Casimir bounds for spins 2 on a 2×6 grid

All 12 sites have spin s = 2. H = Σ J Sᵢ·Sⱼ over 16 bonds:
J = 1 on 1–2, 1–7, 2–3, 2–8, 3–4, 3–9, 4–5, 4–10, 5–6, 5–11, 6–12, 7–8, 8–9, 9–10, 10–11, 11–12
Bound E₀, the lowest of its 2.4×10⁸ energies, by splitting H into solvable pieces.

Bounds are rounded outwards (lower ones down, upper ones up). Gaps, the slack and its shares come from the printed numbers.

If H is a sum of pieces, E₀ is at least the sum of their lowest eigenvalues. S(A) sums the spins on the sites A, so S(A)² = Σ s(s+1) + 2Σ Sᵢ·Sⱼ. Two such spins of sizes a and b, coupled to c (written a ⊗ b → c), have S(A)·S(B) = [c(c+1) − a(a+1) − b(b+1)]/2. Images are under the 4 symmetries generated by (1 6)(2 5)(3 4)(7 12)(8 11)(9 10) and (1 7)(2 8)(3 9)(4 10)(5 11)(6 12).

Minimizing each bond, E₀ ≥ −16×2×(2 + 1) = −96. That would need S₂·S(1,3,8) = −3×6 = −18, below its minimum −14.

A star is a site with some of its neighbours. A linear program shares the couplings among stars:
  0.5 S₂·S(1,3,8) ≥ −0.5×2×(6 + 1) = −7; likewise S₅·S(4,6,11), S₈·S(2,7,9) and S₁₁·S(5,10,12)
  0.5 S₃·S(2,4,9) ≥ −0.5×2×(6 + 1) = −7; likewise S₄·S(3,5,10), S₉·S(3,8,10) and S₁₀·S(4,9,11)
  0.5 S₁·S(2,7) ≥ −0.5×2×(4 + 1) = −5; likewise S₆·S(5,12), S₇·S(1,8) and S₁₂·S(6,11)
Pairs in several pieces get their full J: 2×0.5 = 1 on 1–2, 1–7, 2–3, 2–8, 3–4, 3–9 (and pairs equivalent by symmetry). So E₀ ≥ −4×7 − 4×7 − 4×5 = −76. Bicliques such as S(1,8)·S(2,7) gain nothing.

Any state's mean energy bounds E₀ from above. A collinear state with 2, 4, 6, 7, 9, 11 down satisfies every bond and gives −16×4 = −64. In a coupled state Sᵢ acts as gᵢS(A) (projection theorem), with g = 1 at first. Joining A to B adds the energy K times the product S(A)·S(B), where K = Σ J gᵢgⱼ over the bonds between them:
  Align S(1,8) to 4: g = 1/2.
  Align S(6,11) to 4: g = 1/2.
  S(1,8) with S₇, 4 ⊗ 2 → 2: product (6 − 20 − 6)/2 = −10, K = 2×1×(1/2) = 1, energy −10; g scales by (20 − 10)/6 = 5/3 and −2/3.
  S(6,11) with S₁₂, 4 ⊗ 2 → 2: product (6 − 20 − 6)/2 = −10, K = 2×1×(1/2) = 1, energy −10; g scales by (20 − 10)/6 = 5/3 and −2/3.
  S(1,7,8) with S₃, 2 ⊗ 2 → 4: product (20 − 6 − 6)/2 = 4, K = 0, energy 0; g scales by 1/2 and 1/2.
  S₄ with S(6,11,12), 2 ⊗ 2 → 4: product (20 − 6 − 6)/2 = 4, K = 0, energy 0; g scales by 1/2 and 1/2.
  S(1,3,7,8) with S₂, 4 ⊗ 2 → 2: product (6 − 20 − 6)/2 = −10, K = 2×1×(5/12) + 1×(1/2) = 4/3, energy −40/3; g scales by (20 − 10)/6 = 5/3 and −2/3.
  S(1,2,3,7,8) with S₁₀, 2 ⊗ 2 → 4: product (20 − 6 − 6)/2 = 4, K = 0, energy 0; g scales by 1/2 and 1/2.
  S(1,2,3,7,8,10) with S₉, 4 ⊗ 2 → 2: product (6 − 20 − 6)/2 = −10, K = 1×(5/12) + 1×(25/72) + 1×(1/2) = 91/72, energy −455/36; g scales by (20 − 10)/6 = 5/3 and −2/3.
  S(4,6,11,12) with S₅, 4 ⊗ 2 → 2: product (6 − 20 − 6)/2 = −10, K = 1×(1/2) + 2×1×(5/12) = 4/3, energy −40/3; g scales by (20 − 10)/6 = 5/3 and −2/3.
  S(1,2,3,7,8,9,10) with S(4,5,6,11,12), 2 ⊗ 2 → 0: product (0 − 6 − 6)/2 = −6, K = 2×1×(25/36)×(5/6) + 1×(5/6)×(5/6) = 50/27, energy −100/9.
So E₀ ≤ −2×10 − 2×40/3 − 455/36 − 100/9 = −845/12, with S = 0.

method | certified E₀ | relative gap to −73.657
16 bonds | ≥ −96.000 | 30%
+ 36 stars | ≥ −76.000 | 3.2%
+ 5 bicliques | ≥ −76.000 | 3.2%
+ mixtures of S(A)², S(B)², S(A)·S(B) on pairs, ≤ 6 connected sites, stars or bicliques (0.7 s) | ≥ −76.000 | 3.2%
SDP, ⟨O†O⟩ ≥ 0 for O linear in the spins (21 moments, <0.1 s) | ≥ −96.001 | 30%
SDP, O quadratic (612 moments, 2 s) | ≥ −73.813 | 0.21%
collinear | ≤ −64.000 | 13%
coupled | ≤ −70.416 | 4.4%
matrix-product state (80 multiplets kept, S = 0, 3 s) | ≤ −73.657 | 0

Uncertified ⟨Sᵢ·Sⱼ⟩, averaged over images, in the matrix-product state (coupled state in brackets): −4.68 (−4.58) on 1–2, −5.04 (−5.00) on 1–7, −4.42 (−4.24) on 2–3, −4.54 (−4.17) on 2–8, −4.46 (−4.24) on 3–4, −4.59 (−4.17) on 3–9. The last split's slack, −73.657 + 76 = 2.343, divides among its pieces by how far their means in that state (from unrounded correlations) exceed their minima:
piece | mean | minimum | share with images
0.5 S₃·S(2,4,9) | −6.737 | −7 | 45%
0.5 S₂·S(1,3,8) | −6.818 | −7 | 31%
0.5 S₁·S(2,7) | −4.86 | −5 | 24%